Proving Temple's hypothesis for ¹A₁, ³B₂ and ¹B₂ in He₂H³⁺ (isosceles triangle with apex angle 90°, R = 0.8 bohr)

Two electrons move in the continuum around fixed nuclei: He(1) and He(2) are each a distance R from H, at an angle of 90°, where R = 0.8. In atomic units Ĥ = h₁ + h₂ + 1/r₁₂, with h = −∇²/2 − 2/r_He(1) − 1/r_H − 2/r_He(2). Energies omit the nuclear repulsion, 2·2/0.8 + 4/1.131 ≈ 8.54. The point group is C2v, with He(1) at (0, 0.57, −0.11), H at (0, 0, 0.45) and He(2) at (0, −0.57, −0.11). In each of the sectors ¹A₁ (totally symmetric), ³B₂ (transforming like y) and ¹B₂, the levels are E₀ ≤ E₁ ≤ …, with each multiplet counted once. How much repulsion must a bound on E₁ keep for Temple's inequality to bound E₀?

Bounds are rounded outwards (lower ones and ρ down, upper ones up). Gaps and widths come from the printed numbers, and the gaps are rounded up.

For a normalized ψ of K symmetrized correlated Gaussians, λ = ⟨Ĥ⟩ is an upper bound and r = (Ĥ − λ)ψ is the residual. If λ < ρ ≤ E₁, then (Ĥ − E₀)(Ĥ − ρ) ≥ 0, which gives Temple's E₀ ≥ λ − ‖r‖²/(ρ − λ). Even with half its kinetic energy, h is certified to stay above −7.6. So with T the electrons' kinetic energy and any s > 0, Ĥ + c ≥ (T + s)/2 for c = 15.2 + s/2. Dividing the product by Ĥ + c discounts the residual's short wavelengths, and gives the weighted bound E₀ ≥ λ − μ(ρ + c)/(ρ − λ) for a certified μ ≥ 2⟨r|(T + s)⁻¹|r⟩. Both norms are rounded up far enough to cover the rounding of λ.

The states of h below −0.59 are counted by the eigenvalues above 1 of its Birman–Schwinger kernel. Expanding that in 1950 Sturmians, with a bound on the rest, shows that eigenvalue number 31 is at most 0.954, so there are only 30: 13×a₁ + 7×b₂ + 7×b₁ + 3×a₂. Gaussian orbitals |i⟩ approximate those, and 5×a₁ + 2×b₂ + a₂ + 2×b₁ more, marked °, allow for correlation. Bounds on their residuals prove h ≥ Σ eᵢ|i⟩⟨i| − 0.59(1 − P), where P projects on all 40. These are the main ones used below, with their radius about the centre of charge, their mean inverse distance from each kind of centre (which shows where they sit) and their e:

orbital | √⟨r²⟩ | ⟨1/r_He(1)⟩ | ⟨1/r_H⟩ | e
1a₁ | 0.753 | 1.62 | 1.56 | −5.587
1b₂ | 1.01 | 1.58 | 1.06 | −3.755
2a₁ | 1.28 | 0.92 | 1.22 | −2.698
3a₁ | 2.0 | 0.66 | 0.68 | −2.009
2b₂ | 2.5 | 0.60 | 0.53 | −1.499
3b₂ | 2.3 | 0.57 | 0.55 | −1.420
6a₁ | 3.0 | 0.45 | 0.52 | −1.251
4b₂ | 4.6 | 0.32 | 0.30 | −0.820
8b₂° | 2.2 | 1.09 | 0.99 | −0.233
15a₁° | 2.6 | 0.90 | 0.81 | −0.169
9b₂° | 2.2 | 1.45 | 0.92 | −0.156

Without repulsion a configuration has its bare energy, the sum of its e. A state with an electron outside P is only known to lie above −5.587 − 0.59 = −6.177, a ceiling on every bound from these orbitals. Bazley's projection restores part of the repulsion: by Cauchy–Schwarz, 1/r₁₂ is at least the operator that is (Q r₁₂ Q)⁻¹ on a set Q of configurations and 0 elsewhere, so that replacement lowers every level. A bound is set either by an eigenvalue of the matrix inside Q or by something left outside. Q starts from the lowest two configurations. Each later step adds the lowest one outside if that holds the bound down, and otherwise the one that gains most at that step. The first few give a certificate: with their bare energies D on a diagonal and a rounded matrix M ≥ Q r₁₂ Q, completing squares in D + M⁻¹ − x leaves as many negative ones as there are eigenvalues below x. That is done with the exact M⁻¹ and shown rounded, without terms under 0.0005, and rounding M and x can leave it a little below the table's row for the same configurations. The conclusions use each table's last row, and not these short certificates. Each table also shows how far below λ the two bounds on E₀ fall with that ρ, rounded up.

¹A₁ has 18·19/2 (a₁⊗a₁) + 9·10/2 (b₂⊗b₂) + 9·10/2 (b₁⊗b₁) + 4·5/2 (a₂⊗a₂) = 271 configurations. With K = 256 (52 s), λ = −9.92358371, ‖r‖² = 0.0880, s = 2, c = 16.2 and μ = 1.48×10⁻⁶.

added to Q | its bare energy | ρ set by | ρ | ρ − λ | Temple gap | weighted gap
nothing |  | 1a₁ 2a₁ | −8.285 | 1.63858371 | 0.0538 | 0.00000715
(1a₁)² | −5.587 − 5.587 = −11.174 | 1a₁ 2a₁ | −8.285 | 1.63858371 | 0.0538 | 0.00000715
1a₁ 2a₁ | −5.587 − 2.698 = −8.285 | 1a₁ 3a₁ | −7.596 | 2.32758371 | 0.0379 | 0.00000548
1a₁ 3a₁ | −5.587 − 2.009 = −7.596 | (1b₂)² | −7.510 | 2.41358371 | 0.0365 | 0.00000533
(1b₂)² | −3.755 − 3.755 = −7.510 | Q's matrix | −7.490 | 2.43358371 | 0.0362 | 0.00000530
1a₁ 6a₁ | −5.587 − 1.251 = −6.838 | Q's matrix | −7.469 | 2.45458371 | 0.0359 | 0.00000527
1a₁ 15a₁° | −5.587 − 0.169 = −5.756 | Q's matrix | −7.459 | 2.46458371 | 0.0358 | 0.00000525
all 271 |  | Q's matrix | −7.383 | 2.54058371 | 0.0347 | 0.00000514

Dropping the repulsion already gives ρ > λ. For the first three, with x = −7.492:

rows of M | rows of M⁻¹, to four decimals | diagonal of D + M⁻¹ − x
0.973  −0.010  −0.247 | 1.0617  0.0089  0.1332 | −2.6203
−0.010  1.259  −0.004 | 0.0089  0.7944  0.0027 | 0.0014
−0.247  −0.004  1.969 | 0.1332  0.0027  0.5246 | 0.4206

The quadratic form is about −2.620(v₁ − 0.003v₂ − 0.051v₃)² + 0.427(v₃ + 0.007v₂)² + 0.0014v₂². Outside Q nothing is below (1b₂)² at −7.510, so E₁ ≥ −7.51.

³B₂ has 18·9 (a₁⊗b₂) + 9·4 (b₁⊗a₂) = 198 configurations. With K = 256 (53 s), λ = −8.52948356, ‖r‖² = 0.0903, s = 5, c = 17.7 and μ = 1.57×10⁻⁶.

added to Q | its bare energy | ρ set by | ρ | ρ − λ | Temple gap | weighted gap
nothing |  | 1a₁ 2b₂ | −7.086 | 1.44348356 | 0.0626 | 0.00001155
1a₁ 1b₂ | −5.587 − 3.755 = −9.342 | 1a₁ 2b₂ | −7.086 | 1.44348356 | 0.0626 | 0.00001155
1a₁ 2b₂ | −5.587 − 1.499 = −7.086 | 1a₁ 3b₂ | −7.007 | 1.52248356 | 0.0594 | 0.00001103
1a₁ 3b₂ | −5.587 − 1.420 = −7.007 | Q's matrix | −6.670 | 1.85948356 | 0.0486 | 0.00000932
1a₁ 4b₂ | −5.587 − 0.820 = −6.407 | Q's matrix | −6.662 | 1.86748356 | 0.0484 | 0.00000928
1a₁ 9b₂° | −5.587 − 0.156 = −5.743 | Q's matrix | −6.652 | 1.87748356 | 0.0481 | 0.00000924
1a₁ 8b₂° | −5.587 − 0.233 = −5.820 | Q's matrix | −6.649 | 1.88048356 | 0.0481 | 0.00000923
all 198 |  | Q's matrix | −6.636 | 1.89348356 | 0.0477 | 0.00000918

Dropping the repulsion already gives ρ > λ. For the first three, with x = −6.671:

rows of M | rows of M⁻¹, to four decimals | diagonal of D + M⁻¹ − x
1.375  −0.195  0.087 | 0.7370  0.0579  −0.0243 | −1.9340
−0.195  2.411  −0.165 | 0.0579  0.4214  0.0287 | 0.0064
0.087  −0.165  2.245 | −0.0243  0.0287  0.4485 | 0.1125

The quadratic form is about −1.934(v₁ − 0.030v₂ + 0.013v₃)² + 0.113(v₃ + 0.248v₂)² + 0.0012v₂². Outside Q nothing is below 1b₂ 2a₁ at −6.453, so E₁ ≥ −6.671, against the table's −6.670.

¹B₂ has 18·9 (a₁⊗b₂) + 9·4 (b₁⊗a₂) = 198 configurations. With K = 256 (46 s), λ = −8.0166887, ‖r‖² = 0.0982, s = 5, c = 17.7 and μ = 3.89×10⁻⁶.

added to Q | its bare energy | ρ set by | ρ | ρ − λ | Temple gap | weighted gap
nothing |  | 1a₁ 2b₂ | −7.086 | 0.9306887 | 0.106 | 0.0000444
1a₁ 1b₂ | −5.587 − 3.755 = −9.342 | 1a₁ 2b₂ | −7.086 | 0.9306887 | 0.106 | 0.0000444
1a₁ 2b₂ | −5.587 − 1.499 = −7.086 | 1a₁ 3b₂ | −7.007 | 1.0096887 | 0.0973 | 0.0000412
1a₁ 3b₂ | −5.587 − 1.420 = −7.007 | Q's matrix | −6.654 | 1.3626887 | 0.0721 | 0.0000316
1a₁ 9b₂° | −5.587 − 0.156 = −5.743 | Q's matrix | −6.643 | 1.3736887 | 0.0715 | 0.0000314
1a₁ 4b₂ | −5.587 − 0.820 = −6.407 | Q's matrix | −6.629 | 1.3876887 | 0.0708 | 0.0000311
1b₂ 3a₁ | −3.755 − 2.009 = −5.764 | Q's matrix | −6.623 | 1.3936887 | 0.0705 | 0.0000310
all 198 |  | Q's matrix | −6.604 | 1.4126887 | 0.0696 | 0.0000306

Dropping the repulsion already gives ρ > λ. For the first three, with x = −6.655:

rows of M | rows of M⁻¹, to four decimals | diagonal of D + M⁻¹ − x
0.928  −0.240  0.117 | 1.1118  0.1078  −0.0503 | −1.5752
−0.240  2.398  −0.164 | 0.1078  0.4296  0.0259 | −0.0014
0.117  −0.164  2.234 | −0.0503  0.0259  0.4522 | 0.1002

The quadratic form is about −1.575(v₁ − 0.068v₂ + 0.032v₃)² + 0.102(v₃ + 0.221v₂)² + 0.0010v₂². Outside Q nothing is below 1b₂ 2a₁ at −6.453, so E₁ ≥ −6.655, against the table's −6.654.

Below, E₀ is enclosed by λ and the smallest gap. Separate Ritz calculations bound E₁ from above. The width of E₀'s enclosure is given relative to the ionization energy (the ion's ground energy, from a separate trial function, less this level's upper bound: −5.586 + 9.923 = 4.337 for ¹A₁, −5.586 + 8.529 = 2.943 for ³B₂, −5.586 + 8.016 = 2.430 for ¹B₂).

sector | leading configurations of E₀ → E₁ (uncertified) | E₀ | width | E₁ | E₁ − E₀
¹A₁ | (1a₁)² (98%) → 1a₁ 2a₁ (94%) | [−9.92358885, −9.92358371] | 0.00012% | [−7.383, −7.342] | [2.540, 2.582]
³B₂ | 1a₁ 1b₂ (99%) → 1a₁ 2b₂ (89%) | [−8.52949274, −8.52948356] | 0.00031% | [−6.636, −6.628] | [1.893, 1.902]
¹B₂ | 1a₁ 1b₂ (96%) → 1a₁ 2b₂ (87%) | [−8.0167193, −8.0166887] | 0.0013% | [−6.604, −6.574] | [1.412, 1.443]

The second Ritz value of ψ's Gaussians, −7.313 in ¹A₁, −6.604 in ³B₂ and −6.565 in ¹B₂, is above E₁ and would be a false ρ. The lowest triplet is ³B₂, as the same methods give ³A₁ ≥ −7.543, ³B₁ ≥ −7.346 and ³A₂ ≥ −6.508.